Ground-state energy in 4 dimensions of matter with the Yukawa repulsion exp(−r)/r

Identical classical particles lie in 4 dimensions at mean density 1, with the pair energy v(r) = exp(−r)/r. Bound e₀, the infimum of the energy per particle e over all periodic configurations, with any cell and any number of particles in it.

Bounds are rounded outwards (lower ones down, upper ones up). Gaps come from the printed bounds.

The potential is a mixture of Gaussians, v = ∫ exp(−τr²) dμ with dμ = exp(−0.25/τ) dτ/√(πτ). Each is positive and has a positive transform, so it contributes at least the larger of 0 and [(π/τ)² − 1]/2. So split v at τ = π into the narrow part s and the wide part w, with ŵ(k) = ∫₀^π (π/τ)² exp(−π²k²/τ) dμ. Poisson summation gives
e = b + ½ Σ n s(r) + ½ Σ m ŵ(k),
where n is the mean number of partners at distance r, m ≥ 0 is the Bragg intensity at |k| > 0 (1 for each reciprocal vector of a lattice), and transforms use exp(−2πik·x). Both sums are nonnegative, as in Onsager's argument, so e₀ ≥ b = [ŵ(0) − w(0)]/2 ≈ (38.842696 − 1.157077)/2, which rounds down to 18.842809.

Crystals, with both sums taken over all shells and their tails bounded:
crystal | first two r (n) | ½ Σ n s | first two k (m) | ½ Σ m ŵ | e, at most
D₄ | 1.189 (24), 1.682 (24) | 0.027281 | 1.189 (24), 1.682 (24) | 0.031921 | 18.90202
A₄* | 1.094 (10), 1.34 (20) | 0.031721 | 1.156 (20), 1.636 (30) | 0.036113 | 18.91065
A₄ | 1.156 (20), 1.636 (30) | 0.03064 | 1.094 (10), 1.34 (20) | 0.03768 | 18.91113
ℤ⁴ | 1 (8), 1.414 (24) | 0.04896 | 1 (8), 1.414 (24) | 0.06002 | 18.95179

The sums can't both be small. For any radial Schwartz function g, Σ n g(r) − Σ m ĝ(k) = ĝ(0) − g(0), so g ≤ s and ĝ ≥ −ŵ give Cohn and Kumar's bound e₀ ≥ b + [ĝ(0) − g(0)]/2. One shell, the same in r and k, satisfies this identity for every cubic in x = πr² times e⁻ˣ if x² − 6x + 6 = 0 and n = m = eˣ/(x − 1). The larger root is x = 4.732, so r = 1.2273 and n = 30.42. A cubic can thus gain at most (30.42/2)(0.001595 + 0.001852), which rounds up to 0.0525. With x = πr² and y = πk², the transform takes x, x², x³ times e⁻ˣ to 2 − y, 6 − 6y + y², 24 − 36y + 12y² − y³ times e⁻ʸ. So
g = (−0.0743 + 0.0127x + 0.0376x² − 0.00612x³) e⁻ˣ has
ĝ = (0.02982 − 0.01798y − 0.03584y² + 0.00612y³) e⁻ʸ.
Interval arithmetic proves both inequalities for this pair, which gains 0.05206: e₀ ≥ 18.8948.

Optimized polynomials, verified in the same way. Gaps are relative to the correlation energy, 0.8372, by which the upper bound undercuts the 19.7392 of uncorrelated particles. The shells (uncertified) are the first with a weight over 0.001 in the relaxed optimum, the cheapest n, m ≥ 0 that obey Poisson's formula to that degree. No configuration need have them.
degree | r (n) | k (m) | lower bound | gap | seconds
3 | 1.227 (30.4) | 1.227 (30.4) | 18.89523 | 0.81% | 0.07
7 | 1.207 (26.9), 1.938 (101) | 1.206 (26.9), 1.938 (101) | 18.89907 | 0.35% | 0.1
11 | 1.204 (26.5), 1.904 (83.1) | 1.204 (26.5), 1.904 (83.1) | 18.89943 | 0.31% | 0.1
19 | 1.204 (26.4), 1.891 (76.1) | 1.204 (26.4), 1.891 (76.1) | 18.89954 | 0.30% | 0.1
31 | 1.204 (26.4), 1.89 (75.7) | 1.204 (26.4), 1.89 (75.7) | 18.89955 | 0.30% | 0.2
So 18.89955 ≤ e₀ ≤ 18.90202.

On the D₄ crystal, the slack n (s − g)/2 or m (ŵ + ĝ)/2 of the last g is shared as 4.4% at r = 1.189, 37.9% at r = 1.682, 6.6% at r = 2.06, 4.8% at k = 1.189, 38.8% at k = 1.682, 6.7% at k = 2.06 and 0.8% farther out.

With the g of degree 31, Σ n (s − g) is at most twice the gap of 0.00247 in any configuration at least as good as the best crystal here. For r ≤ 0.95, s − g ≥ 0.0091, so a particle averages at most 0.55 partners there, where an ideal gas has 4.0.